Charge transfer with four strictly correlated electrons on 8 sites of a square lattice

A finite lattice model has four electrons, at most one per site. The sites are A (0,0), B (0,1), C (4,0), D (5,0), E (3,1), F (4,1), G (5,1), H (6,1):

  A       C D
  B     E F G H

The Coulomb pair energy 120/r is rounded to w = 120, 85, 60, 54, 40, 38, 30, 29, 24, 24, 20, 20 at squared distances r² = 1, 2, 4, 5, 9, 10, 16, 17, 25, 26, 36, 37. For 0 ≤ x ≤ 0.8 the mean occupations are ρ = A 1 − x, B 0.1 + x, C 0.7, D 0.9 − x, E 0.3, F 0.4, G 0.4, H 0.2 + x. A plan is a mixture of configurations (lists of occupied sites) with these means, and V(x) is the least mean repulsion of any plan.

The pair energies are
    B  C   D  E   F   G   H
A 120 30  24 38  29  24  20
B     29  24 40  30  24  20
C        120 85 120  85  54
D            54  85 120  85
E               120  60  40
F                   120  60
G                       120

Lower bounds. For a potential u on the sites, let c be the least of repulsion minus summed u over the 70 configurations. Averaging over a plan gives V(x) ≥ c + Σ u_i ρ_i(x), a line of slope u_B + u_H − u_A − u_D. Each u below is optimal at the stated x, and a configuration that attains c is in brackets.
1. At x = 0, u = (10, 9, 105, 100, 19, 76, 71, 0) has c = 312 − 195 = 117 (ABCG) and Σuρ = 238.9 − 101x, so V ≥ 355.9 − 101x.
2. At x = 0.8, u = (0, 1, 34, 25, 5, 50, 69, 20) has c = 312 − 104 = 208 (ABCG) and Σuρ = 99.5 − 4x, so V ≥ 307.5 − 4x.
3. Lines 1 and 2 cross at x ≈ 0.50, where u = (0, 1, 84, 75, 11, 56, 75, 20) has c = 312 − 160 = 152 (ABCG) and Σuρ = 186.1 − 54x, so V ≥ 338.1 − 54x.
4. Lines 1 and 3 cross at x ≈ 0.38, where u = (8, 9, 104, 95, 19, 76, 67, 0) has c = 312 − 188 = 124 (ABCG) and Σuρ = 230.1 − 94x, so V ≥ 354.1 − 94x.
5. Lines 2 and 3 cross at x ≈ 0.61, where u = (0, 1, 40, 31, 11, 56, 75, 20) has c = 312 − 116 = 196 (ABCG) and Σuρ = 115.7 − 10x, so V ≥ 311.7 − 10x.
6. Lines 1 and 4 cross at x ≈ 0.26, where u = (9, 9, 105, 99, 19, 76, 70, 0) has c = 312 − 193 = 119 (ABCG) and Σuρ = 236.6 − 99x, so V ≥ 355.6 − 99x.
7. Lines 1 and 6 cross at x = 0.15, where u = (9, 8, 105, 99, 18, 75, 70, 0) has c = 312 − 192 = 120 (ABCG) and Σuρ = 235.8 − 100x, so V ≥ 355.8 − 100x.

Upper bounds. At both ends, and wherever the highest line changes, a plan attains it:
x = 0: 0.3 ACDG + 0.2 ACDE + 0.2 ADFH + 0.1 ABDF + 0.1 ACDF + 0.1 ACEG costs 0.3·403 + 0.2·351 + 0.2·303 + 0.1·312 + 0.1·408 + 0.1·322 = 355.9.
Lines 1 and 7, x = 0.1: 0.3 ADFH + 0.2 ACDE + 0.1 ABCG + 0.1 ACDF + 0.1 ACDG + 0.1 ACEG + 0.1 BCDG costs 0.3·303 + 0.2·351 + 0.1·312 + 0.1·408 + 0.1·403 + 0.1·322 + 0.1·402 = 345.8.
Lines 7 and 6, x = 0.2: 0.3 ADFH + 0.2 ACEG + 0.1 ABCG + 0.1 ACDE + 0.1 ACDF + 0.1 BCDG + 0.1 BCDH costs 0.3·303 + 0.2·322 + 0.1·312 + 0.1·351 + 0.1·408 + 0.1·402 + 0.1·332 = 335.8.
Lines 6 and 4, x = 1.5/5 = 0.3: 0.3 ACEG + 0.3 ADFH + 0.2 BCDH + 0.1 ABCG + 0.1 BCDF costs 0.3·322 + 0.3·303 + 0.2·332 + 0.1·312 + 0.1·408 = 325.9.
Lines 4 and 3, x = 16/40 = 0.4: 0.3 ADFH + 0.2 ACEG + 0.2 BCDH + 0.1 ABCG + 0.1 BCEG + 0.1 BCFH costs 0.3·303 + 0.2·322 + 0.2·332 + 0.1·312 + 0.1·323 + 0.1·313 = 316.5.
Lines 3 and 5, x = 26.4/44 = 0.6: 0.2 ACEH + 0.2 BCGH + 0.2 BDFH + 0.1 ABCG + 0.1 ADFH + 0.1 BCEG + 0.1 BCFH costs 0.2·267 + 0.2·332 + 0.2·304 + 0.1·312 + 0.1·303 + 0.1·323 + 0.1·313 = 305.7.
Lines 5 and 2, x = 4.2/6 = 0.7: 0.2 BCFH + 0.2 BCGH + 0.2 BDFH + 0.1 ABCG + 0.1 ACEH + 0.1 AEGH + 0.1 BCEH costs 0.2·313 + 0.2·332 + 0.2·304 + 0.1·312 + 0.1·267 + 0.1·302 + 0.1·268 = 304.7.
x = 0.8: 0.3 BCGH + 0.2 BCEH + 0.2 BCFH + 0.1 ABFH + 0.1 AEGH + 0.1 BDFH costs 0.3·332 + 0.2·268 + 0.2·313 + 0.1·279 + 0.1·302 + 0.1·304 = 304.3.
Mixing neighbouring plans attains it in between, so V is exact throughout. Its greatest sag below its end-to-end chord is 13.6, and relative to that the largest gap was 42% with 2 lines, 6.3% with 3, 3.9% with 4, 1.6% with 5 and 0.37% with 6.

At a kink two potentials are optimal, so their difference stops a combination of counts n from fluctuating:
x | slope | in every optimal plan
0.1 | −101 → −100 | n(CH) = 1
0.2 | −100 → −99 | n(BEF) = 1
0.3 | −99 → −94 | 4n(D) + 3n(G) + n(AC) = 5, and also n(DG) = 1
0.4 | −94 → −54 | 10n(H) + 7n(G) + 3n(ABE) = 13, and also n(GH) = 1
0.6 | −54 → −10 | n(CD) = 1
0.7 | −10 → −4 | n(ABH) = 2
For any bias b between −54 and −10, V(x) − bx is least at x = 0.6.